Boundary terms in a cluster bound for the ionic Hubbard model on a chain with four-rings and six sites per cell at n = 1

Spin-½ electrons move on an infinite one-dimensional lattice with sites A, B, C, D, E and F in each cell. Each cell's bonds, with the far end's cell offset in brackets, are of seven types:
  α: A–C
  β: A–E, E–A(1)
  γ: B–C
  δ: B–D, D–B(1)
  ζ: B–E, E–B(1)
  θ: D–F
  ι: E–F
Coordination numbers are 3 for A and D, 5 for B and E, and 2 for C and F.

  H = −Σ_bonds t T_ij + Σ_sites [(U/2) q_i² + ε q_i],

with T_ij = Σ_σ (c†_iσ c_jσ + h.c.) and q_i = n_i − 1. Here t = 1 and U = 1; ε = 0.5 on A, B and F; ε = −0.5 on C, D and E. There is n = 1 electron per site, and e is the ground-state energy per site.

Take the clusters I = A0 B0 C0 E0 and II = B0 D0 E0 F0, with sites numbered 1 to 4 in that order. Sites are named by position, so B1 is site B of cell 1. Which equalities between the means of equivalent operators raise their lower bound on e most, starting from equal weights?

Bounds are rounded outwards (lower ones down, upper ones up). Gaps and percentages come from the printed numbers.

Averaging a ground state over the lattice's symmetries keeps its energy and gives equivalent terms equal means. So if a cluster operator h has the same total coefficient, for each type of term, as one cell of H − μ Σ q_i, then 6e = ⟨h⟩, which is at least the lowest level λ of h over all sectors of particle number and Sᶻ. Each bound has its own best μ, and a cluster's means refer to a mixture of the lowest states of h with the right density. Cluster I has the bonds α 13, β 14, γ 23, ζ 24. Cluster II has the bonds δ 12, ζ 13, θ 24, ι 34. Equal weights on all their symmetric copies give
  h on I = −(T_13 + T_23 + T_24) − 2 T_14 + 0.5(q_1² + q_3²) + 0.25(q_2² + q_4²) + 0.5 q_1 + 0.25 q_2 − 0.5 q_3 − 0.25 q_4 − μ[(q_1 + q_3) + 0.5(q_2 + q_4)],
  h on II = −2 T_12 − (T_13 + T_24 + T_34) + 0.25(q_1² + q_3²) + 0.5(q_2² + q_4²) + 0.25 q_1 − 0.5 q_2 − 0.25 q_3 + 0.5 q_4 − μ[0.5(q_1 + q_3) + (q_2 + q_4)],
and, adding the two λ, e ≥ −1.84701 at μ ≈ 0.00. The largest sector has 36 states. Some of the means that should agree are (uncertified)
  q_2² in I 0.501, q_1² in II 0.484;
  q_2 in I −0.363, q_1 in II −0.221;
  q_4² in I 0.484, q_3² in II 0.501;
  q_4 in I 0.221, q_3 in II 0.363.

Upper bounds come from trial states. Uncorrelated sites, filled at random so as to minimize just the on-site terms, have energy 0. A Hartree–Fock state with no appreciable local spins and about equal densities on equivalent sites gives e ≤ −1.29522. Matrix-product states of bond dimension 16, 40 and 100 give e ≤ −1.25710, −1.29709 and −1.30448. A gap is the distance from a lower bound to −1.30448, relative to the energy 1.30448 gained over the uncorrelated sites.

If operators O₁ and O₂ are equivalent in the lattice, a multiple of O₁ − O₂ may be added to h, and the best one forces ⟨O₁⟩ = ⟨O₂⟩. We write X_ij = Σ_σ (c†_iσ c_jσ + h.c.)(n_i,−σ − ½). For the five types of operator whose means disagree most, among simple ones on up to three orbitals, imposing just the most violated relation gives
  q_1 in II − q_2 in I, with mean 0.142: e ≥ −1.84426;
  q_3 in II − q_4 in I, with mean 0.142: e ≥ −1.84426;
  q_1 q_3² in II − q_2 q_4² in I, with mean 0.066: e ≥ −1.84546;
  q_3 q_1² in II − q_4 q_2² in I, with mean 0.066: e ≥ −1.84546;
  q_2² in I − q_1² in II, with mean 0.017: e ≥ −1.84692.
Each step below makes such trials and keeps the best, reoptimizing all coefficients. An arrow is a translation, and ~ another symmetry.
step | O₁ | O₂ | their sites | ⟨O₁⟩, ⟨O₂⟩ before | both after | lower bound | its rise as a share of the starting gap
1 | q_1 in II | q_2 in I | B0 → B0 | −0.221, −0.363 | −0.281 | −1.84426 | 0.5%
2 | q_3 in II | q_4 in I | E0 → E0 | 0.360, 0.201 | 0.266 | −1.84073 | 0.7%
3 | q_4² in I | q_3² in II | E0 → E0 | 0.497, 0.452 | 0.483 | −1.83963 | 0.2%
4 | q_1² in II | q_2² in I | B0 → B0 | 0.498, 0.453 | 0.484 | −1.83850 | 0.2%
5 | X_24 in I | X_13 in II | B0 E0 → B0 E0 | 0.013, −0.002 | 0.004 | −1.83842 | 0.01%
6 | X_42 in I | X_31 in II | E0 B0 → E0 B0 | 0.004, −0.015 | −0.004 | −1.83829 | 0.02%

Steps 5 and 6 bring in operators that h did not contain. Rounded to three decimals, the final certificate, at μ = 0, adds to h
  0.386(q_1 in II − q_2 in I) + 0.386(q_3 in II − q_4 in I) + 0.286(q_4² in I − q_3² in II) + 0.286(q_1² in II − q_2² in I) + 0.084(X_24 in I − X_13 in II) + 0.084(X_42 in I − X_31 in II).
With 0, 1, 2, … electrons the lowest levels are about 2.27, −1.02, −3.99, −4.93, −5.515, −5.27, −4.91, −2.25, 0.73 on I; 0.73, −2.25, −4.91, −5.27, −5.515, −4.93, −3.99, −1.02, 2.27 on II. The proved minima give e ≥ [−5.51486 − 5.51486]/6 ≥ −1.83829.

Optimizing the weights of H's terms imposes 5 relations and gives −1.83850. Whole families, with S_i the spin at i, P_ij = c†_i↑ c†_i↓ c_j↓ c_j↑ + h.c. and Y_ij = Σ_σ (c†_iσ c_jσ + h.c.)(n_i,−σ − n_j,−σ)², add to that:
family | more relations | lower bound | share of that gap closed
+ the families on up to two orbitals together | 9 | −1.83829 | 0.04%
The families X_ij, q_i q_j², q_i q_j, S_i·S_j, P_ij, Y_ij and q_i² q_j², with nine relations in all, gain next to nothing alone and have no row. The last row took <0.1 s from a warm start, and the six chosen relations reach 100% of its gain over their starting point.

The gap 0.53381 of the best bound splits among the terms of H by the difference of their uncertified means:
term | coefficient per site | mean in the bound | in the best trial state | part of the gap
T_ij on α bonds | −1/6 | 0.0830 | 0.9651 | −0.1470
T_ij on β bonds | −1/3 | 1.8729 | 0.9006 | 0.3241
T_ij on γ bonds | −1/6 | 1.8723 | 1.1499 | 0.1204
T_ij on δ bonds | −1/3 | 1.8730 | 0.9006 | 0.3241
T_ij on ζ bonds | −1/3 | 0.1295 | 0.2616 | −0.0440
T_ij on θ bonds | −1/6 | 0.0831 | 0.9650 | −0.1470
T_ij on ι bonds | −1/6 | 1.8723 | 1.1499 | 0.1204
Twelve smaller terms, not listed, make up −0.0172.

Result: −1.83829 ≤ e ≤ −1.30448, a gap of 41%. The lower bound comes from step 6, as worked above.